Stretching zero-point energy of CSi₂

Consider the 2 bonds of CSi₂, leaving out all other motion: 1 and 2 are C–Si (1.689 Å, a = 1.6 Å⁻¹). With Δrᵢ a bond's extension and aᵢ its Morse parameter, let xᵢ = aᵢΔrᵢ ∈ ℝ, pᵢ = −i∂/∂xᵢ and yᵢ = 1 − exp(−xᵢ). Wilson's kinetic matrix and B3LYP/def2-TZVPP force constants, rounded and without couplings under 0.4%, give symmetric matrices g and f. In cm⁻¹, H = p·gp + y·fy, with

p·gp = 5.14(p₁² + p₂²) − 5.4p₁p₂,
y·fy = 55900(y₁² + y₂²) − 2500y₁y₂.

Bound its lowest eigenvalue E. All claims are about this model, not about experiment.

Bounds, including any figure marked "at least" or "at most", are rounded outwards (lower ones down, upper ones up); within lower bounds, ε and d·η/2 are rounded up, and the bonds' energies down, while the full N is shrunk slightly. The percentages below come from the printed numbers.

Uncoupled, each bond would be a Morse oscillator with energy √(gᵢᵢfᵢᵢ) − gᵢᵢ/4, in all 2·534.743 = 1069.486. Since |2gᵢⱼpᵢpⱼ| ≤ ε(gᵢᵢpᵢ² + gⱼⱼpⱼ²) for ε = |gᵢⱼ|/√(gᵢᵢgⱼⱼ), and likewise for f, paying for the cross terms leaves the shares (0.474, 0.474) of the gᵢᵢ and (0.977, 0.977) of the fᵢᵢ. So E ≥ 2·364.16 = 728.32, and with one quantum in bond 1 the next level is at least 1453.

Completing a square with any vector field F(x) gives p·gp ≥ div F − F·g⁻¹F. Take F = N(y − η) for a matrix N with diagonal d, so that div F = Σdᵢ(1 − yᵢ), and put η = f⁻¹d/2. What remains is a quadratic form, and

E ≥ tr N − d·η/2 whenever f − Nᵀg⁻¹N ⪰ 0.

For N = diag(365.1, 365.1) that matrix has the pivots 20100, 39.3, and E ≥ 730.2 − 1.22. The choice N = √(gf) makes the matrix vanish. Its trace is half the sum of the harmonic frequencies 730.3, 1338.7, which before their rounding is at least 1034.535. It has d = (517.27, 517.27) and η = (0.00473, 0.00473), whose unrounded values give d·η/2 ≤ 2.448. A rounded version that passes the test exactly is N = [517.26, −152.1; −152.1, 517.26], which gives 1032.072.

From above, take the product of exp(−bᵢ(1 − mᵢ)xᵢ + bᵢyᵢ), with b = (104.3, 104.3) and means ⟨y⟩ = m = (0.0049, 0.0049). Its energy is 533.48 (kinetic) + 533.33 (variances) + 2.62 (m·fm). Ritz's method multiplies it by polynomials in y. Each distance below is to the best opposite bound, 1032.1501 or 1032.1557, relative to the anharmonic correction 2.448.

method | bound | distance | time
N diagonal | ≥ 728.98 | 12400% | 20 ms
N full (4 entries) | ≥ 1032.087 | 2.8% | <1 ms
degree 0 (1 function) | ≤ 1069.5 | 1530% | 10 ms
degree 2 (6 functions) | ≤ 1033.9 | 71% | 10 ms
degree 4 (15 functions) | ≤ 1032.248 | 4.0% | 10 ms
degree 6 (28 functions) | ≤ 1032.162 | 0.49% | 10 ms
degree 8 (45 functions) | ≤ 1032.1557 | 0.23% | 10 ms

Temple's inequality, with the variance 2.343 at degree 8 and the next level's bound 1453, gives E ≥ 1032.1501. That beats the full N. So 1032.1501 ≤ E ≤ 1032.1557 for CSi₂, and the uncoupled value is too high by at least 37.

Relative to the diagonal, bonds 1 and 2 are coupled by −0.525 in g and −0.022 in f, and their y's have correlation −0.273 in the Ritz state. Ignoring it costs at most 310 from below (N diagonal) and at most 38 from above (a product).

Gaps and ratios use the printed bounds unless stated. Intermediate decimals and uncertified values are each rounded from full precision. The final lower bound is from Temple's inequality. The rounded N that is printed proves less.